Checking a proposed bound for the Majorana–Hubbard model on a graph of six sites and eleven bonds

The γᵢ are Hermitian, with γᵢγⱼ + γⱼγᵢ = 2δᵢⱼ, and act on 8 states, of both fermion parities. A string is a Hermitian product such as iγ₁γ₂, and squares to 1. A bound on the lowest eigenvalue E₀ is claimed by adding the numbered lines. Is the proof sound, and is the claim true?
  (a) H = 2iγ₁γ₂ + 3iγ₁γ₃ + 2iγ₁γ₄ + 2iγ₂γ₄ + 3iγ₂γ₅ + 3iγ₃γ₄ + 3iγ₃γ₅ + 3iγ₃γ₆ + 3iγ₄γ₅ + 2iγ₄γ₆ + 3iγ₅γ₆ − γ₁γ₂γ₃γ₅
    (1) 2iγ₁γ₂ + 3iγ₃γ₅ − γ₁γ₂γ₃γ₅ ≥ −4, as the strings commute, and their product keeps the three terms from all being negative
    (2) 3iγ₁γ₃ + 2iγ₁γ₄ + 3iγ₃γ₄ + 3iγ₃γ₆ ≥ −√31, as these anticommute
    (3) 2iγ₂γ₄ + 2iγ₄γ₆ ≥ −2√2, as these anticommute
    (4) 3iγ₂γ₅ + 3iγ₄γ₅ + 3iγ₅γ₆ ≥ −3√3, as these anticommute
    Claim: E₀ ≥ −4 − 2√2 − 3√3 − √31
  (b) H = 3iγ₁γ₂ + 3iγ₁γ₃ + 2iγ₁γ₄ + 2iγ₂γ₄ + 3iγ₂γ₅ + 2iγ₃γ₄ − iγ₃γ₅ + 3iγ₃γ₆ + 2iγ₄γ₅ − iγ₄γ₆ + 3iγ₅γ₆ + 3γ₁γ₂γ₃γ₅
    (1) 3iγ₁γ₃ + 3iγ₂γ₅ + 3γ₁γ₂γ₃γ₅ ≥ −3, as one term is frustrated
    (2) 3iγ₁γ₂ ≥ −3
    (3) 2iγ₁γ₄ + 2iγ₂γ₄ + 2iγ₃γ₄ + 2iγ₄γ₅ − iγ₄γ₆ ≥ −√17, as these anticommute
    (4) −iγ₃γ₅ + 3iγ₃γ₆ + 3iγ₅γ₆ ≥ −√19, as these anticommute
    Claim: E₀ ≥ −6 − √17 − √19

Proved bounds are rounded outwards (lower ones down, upper ones up). Percentages come from the rounded numbers as printed.

(a) Line by line:
(1) (iγ₁γ₂)(iγ₃γ₅) = −γ₁γ₂γ₃γ₅, so when the first two terms are negative the third is positive. The cheapest term to give up leaves −4.
(2) iγ₁γ₄ and iγ₃γ₆ commute, and leave the cross term 2(2iγ₁γ₄)(3iγ₃γ₆) = 12γ₁γ₃γ₄γ₆. The square is 31 + 12γ₁γ₃γ₄γ₆, so the minimum is −√43, not −√31.
(3) (2iγ₂γ₄ + 2iγ₄γ₆)² = 8, so the minimum is −2√2.
(4) (3iγ₂γ₅ + 3iγ₄γ₅ + 3iγ₅γ₆)² = 27, so the minimum is −3√3.
The left sides add up to H. With line (2) corrected, the argument proves only E₀ ≥ −4 − √43 − 2√2 − 3√3 = −4 − 2√2 − 3√3 − √43 ≥ −18.5821, against the claimed −4 − 2√2 − 3√3 − √31 ≈ −17.5923.

For an upper bound, start from the state with iγ₁γ₃ = iγ₂γ₅ = iγ₄γ₆ = −1. With c = cos θ and s = sin θ, U = exp(iθG/2) has U†PU = cP + i·sPG if P anticommutes with G. Apply U in turn for
  G = iγ₅γ₆, c₁ = 15/17, s₁ = −8/17
  G = iγ₁γ₄, c₂ = 12/13, s₂ = −5/13
  G = iγ₁γ₆, c₃ = 15/17, s₃ = −8/17
  G = iγ₁γ₅, c₄ = 24/25, s₄ = 7/25
Only products of the fixed strings have nonzero means in the starting state, so ⟨iγ₁γ₂⟩ = −s₁s₃c₄ − c₁s₄ = −3321/7225, ⟨iγ₁γ₃⟩ = −c₂c₃c₄ = −864/1105, ⟨iγ₁γ₄⟩ = −c₁c₂s₃c₄ + s₁c₂s₄ = 23136/93925, ⟨iγ₂γ₄⟩ = 0, ⟨iγ₂γ₅⟩ = −c₁c₄ + s₁s₃s₄ = −5672/7225, ⟨iγ₃γ₄⟩ = s₂ = −5/13, ⟨iγ₃γ₅⟩ = c₂c₃s₄ = 252/1105, ⟨iγ₃γ₆⟩ = c₂s₃ = −96/221, ⟨iγ₄γ₅⟩ = s₁c₂c₄ + c₁c₂s₃s₄ = −49248/93925, ⟨iγ₄γ₆⟩ = −c₁c₂c₃ = −2700/3757, ⟨iγ₅γ₆⟩ = s₁s₂s₃c₄ + c₁s₂s₄ = −3321/18785, ⟨γ₁γ₂γ₃γ₅⟩ = c₁c₂c₃ = 2700/3757. This gives ⟨H⟩ = 2·(−3321/7225) + 3·(−864/1105) + 2·(23136/93925) + 3·(−5672/7225) + 3·(−5/13) + 3·(252/1105) + 3·(−96/221) + 3·(−49248/93925) + 2·(−2700/3757) + 3·(−3321/18785) − 2700/3757 ≤ −11.1597. That does not contradict the claim.

On any set of mutually anticommuting strings P, Σ⟨P⟩² ≤ 1, because the operator Σ⟨P⟩P has the mean Σ⟨P⟩² and squares to that same number. These inequalities can be added with weights. The weighted sets
  2 × {iγ₁γ₂, iγ₁γ₃, iγ₁γ₄}
  2 × {iγ₁γ₂, iγ₂γ₄, iγ₂γ₅}
  2 × {iγ₁γ₄, iγ₂γ₄, iγ₃γ₄, iγ₄γ₅, γ₁γ₂γ₃γ₅}
  5 × {iγ₁γ₃, iγ₃γ₄, iγ₃γ₅, iγ₃γ₆}
  3 × {iγ₁γ₄, iγ₂γ₄, iγ₃γ₄, iγ₄γ₅, iγ₄γ₆}
  5 × {iγ₂γ₅, iγ₃γ₅, iγ₄γ₅, iγ₅γ₆}
  2 × {iγ₃γ₆, iγ₄γ₆, iγ₅γ₆}
add up to 4⟨iγ₁γ₂⟩² + 7⟨iγ₁γ₃⟩² + 7⟨iγ₁γ₄⟩² + 7⟨iγ₂γ₄⟩² + 7⟨iγ₂γ₅⟩² + 10⟨iγ₃γ₄⟩² + 10⟨iγ₃γ₅⟩² + 7⟨iγ₃γ₆⟩² + 10⟨iγ₄γ₅⟩² + 5⟨iγ₄γ₆⟩² + 7⟨iγ₅γ₆⟩² + 2⟨γ₁γ₂γ₃γ₅⟩² ≤ 21. By Cauchy–Schwarz, with each squared coupling divided by its coefficient in that sum,
  ⟨H⟩² ≤ 21·(4/4 + 9/7 + 4/7 + 4/7 + 9/7 + 9/10 + 9/10 + 9/7 + 9/10 + 4/5 + 9/7 + 1/2) = 237,
so E₀ ≥ −√237 ≥ −15.3949. The claim is true, though its proof was not sound.

Hence −15.3949 ≤ E₀ ≤ −11.1597, a gap of 38% of the trial energy's depth below the spectrum's mean (at 0). Numerically (uncertified) E₀ ≈ −11.6652, so the lower bound has 88% of the slack.

(b) Line by line:
(1) (iγ₁γ₃)(iγ₂γ₅) = γ₁γ₂γ₃γ₅, so when the first two terms are negative the third is positive. The cheapest term to give up leaves −3.
(2) (3iγ₁γ₂)² = 9, so the minimum is −3.
(3) (2iγ₁γ₄ + 2iγ₂γ₄ + 2iγ₃γ₄ + 2iγ₄γ₅ − iγ₄γ₆)² = 17, so the minimum is −√17.
(4) (−iγ₃γ₅ + 3iγ₃γ₆ + 3iγ₅γ₆)² = 19, so the minimum is −√19.
The left sides add up to H. So the proof is sound, and E₀ ≥ −6 − √17 − √19 ≥ −14.4821.

For an upper bound, start from the state with iγ₁γ₂ = iγ₃γ₄ = iγ₅γ₆ = −1. Apply U in turn for
  G = iγ₄γ₆, c₁ = 21/29, s₁ = 20/29
  G = iγ₄γ₅, c₂ = 15/17, s₂ = 8/17
Then ⟨iγ₁γ₂⟩ = −1, ⟨iγ₁γ₃⟩ = ⟨iγ₁γ₄⟩ = ⟨iγ₂γ₄⟩ = ⟨iγ₂γ₅⟩ = 0, ⟨iγ₃γ₄⟩ = ⟨iγ₅γ₆⟩ = −c₁c₂ = −315/493, ⟨iγ₃γ₅⟩ = ⟨γ₁γ₂γ₃γ₅⟩ = −c₁s₂ = −168/493, ⟨iγ₃γ₆⟩ = ⟨iγ₄γ₅⟩ = −s₁ = −20/29, ⟨iγ₄γ₆⟩ = c₁s₂ = 168/493. This gives ⟨H⟩ = 3·(−1) + 2·(−315/493) + 168/493 + 3·(−20/29) + 2·(−20/29) − 168/493 + 3·(−315/493) + 3·(−168/493) = −5258/493 ≤ −10.6653.

Hence −14.4821 ≤ E₀ ≤ −10.6653, a gap of 36% of the trial energy's depth below the spectrum's mean (at 0). Numerically E₀ ≈ −11.0101, so the lower bound has 91% of the slack.